Proving the ground-state spin of a dimer of corner-sharing t₂g ions with seven electrons as the crystal field varies

The cluster has six orbitals and seven electrons, with model parameters in eV:
- ions A and B: orbitals xz, yz and xy at ε = 0, with yz and xy raised by 0.5; U = 2, J = 0.3
Each atom has Σ εᵢnᵢ + U Σ nᵢ↑nᵢ↓, plus Kanamori's (U − 5J/2)nᵢnⱼ − 2J Sᵢ·Sⱼ + J(c†ᵢ↑c†ᵢ↓cⱼ↓cⱼ↑ + h.c.) for each pair of its orbitals. The hopping −t Σσ (c†ᵢσ cⱼσ + h.c.) has t = 0.7 for A(xz)–B(xz) and A(yz)–B(yz).

Let H(λ) be this Hamiltonian with λ eV added to the levels of A(xy) and B(xy). E(S) is the finite model's lowest energy with seven electrons and total spin S. Which spin is lowest at each point of 0 ≤ λ ≤ 1.5?

Lower bounds are rounded down (after a tiny safety margin that can shift even round values), intervals where the spin is proved are rounded inwards, and those that contain a crossing outwards. Percentages come from the printed intervals.

Values on a grid prove nothing in between, but each E is a minimum of functions linear in λ, and so is concave. It therefore lies above the chord through any two lower bounds, between their points, and below the straight line ⟨H(λ)⟩ of any one trial state, whose slope is that state's occupation of the raised orbitals. The lower bounds below come from verified Cholesky factorizations (the numbers of multiplets are 210 for S = 1/2 and 84 for S = 3/2; 0.2 s in all), and the lines from the lowest state at each point, rounded upwards.

λ | E(1/2) ≥ | line above E(1/2) | E(3/2) ≥ | line above E(3/2) | other spins ≥
0 | 12.2808 | 12.2809 + 2.0001λ | 12.2368 | 12.2369 + 2.0001λ | 12.6999
0.5 | 13.2808 | 12.2809 + 2.0001λ | 13.2368 | 12.2369 + 2.0001λ | 13.6999
0.8 | 13.8808 | 12.2809 + 2.0001λ | 13.8368 | 12.2369 + 2.0001λ | 14.2999
0.95 | 14.1808 | 12.2809 + 2.0001λ | 14.1368 | 12.2369 + 2.0001λ | 14.5999
0.982 | 14.2055 | 14.1363 + 0.0707λ | 14.2008 | 12.2369 + 2.0001λ | 14.6639
1 | 14.2068 | 14.1382 + 0.0687λ | 14.2368 | 12.2369 + 2.0001λ | 14.6999
1.5 | 14.2316 | 14.1778 + 0.036λ | 14.7967 | 13.271 + 1.0173λ | 15.6999

The lines above E(1/2) from λ = 1 and 1.5 meet at λ ≈ 1.211, at a height of 14.2214. The nearest rival chord, under E(3/2), is at 14.4731 there and clears both ends too, so S = 1/2 on that whole interval. Between λ = 1 and 0.982, the chord under E(3/2) minus the line 14.1382 + 0.0687λ above E(1/2) goes from 0.0299 to −0.0048634, which gives S = 1/2 from 1 down to 0.98452. The points were chosen one at a time, each near the middle of a long stretch that was still open. Using every interval's chords and the lines from its two ends, they decide this much:

point added | proved | share of the range left open
0 and 1.5 | S = 3/2 on (0, 0.06); S = 1/2 on (1.17, 1.5) | 74%
0.5 | S = 3/2 on (0, 0.54); S = 1/2 on (1.13, 1.5) | 39%
0.8 | S = 3/2 on (0, 0.82); S = 1/2 on (1.08, 1.5) | 17%
1 | S = 3/2 on (0, 0.918); S = 1/2 on (0.985, 1.5) | 4.5%
0.95 | S = 3/2 on (0, 0.9795); S = 1/2 on (0.9846, 1.5) | 0.34%
0.982 | S = 3/2 on (0, 0.98433); S = 1/2 on (0.98452, 1.5) | 0.013%

The quartet and the doublet cross somewhere in 0.98433 ≤ λ ≤ 0.98452. At λ = 0.982 their lines' slopes are 2.0001 and 0.0707, so raising λ favours the doublet.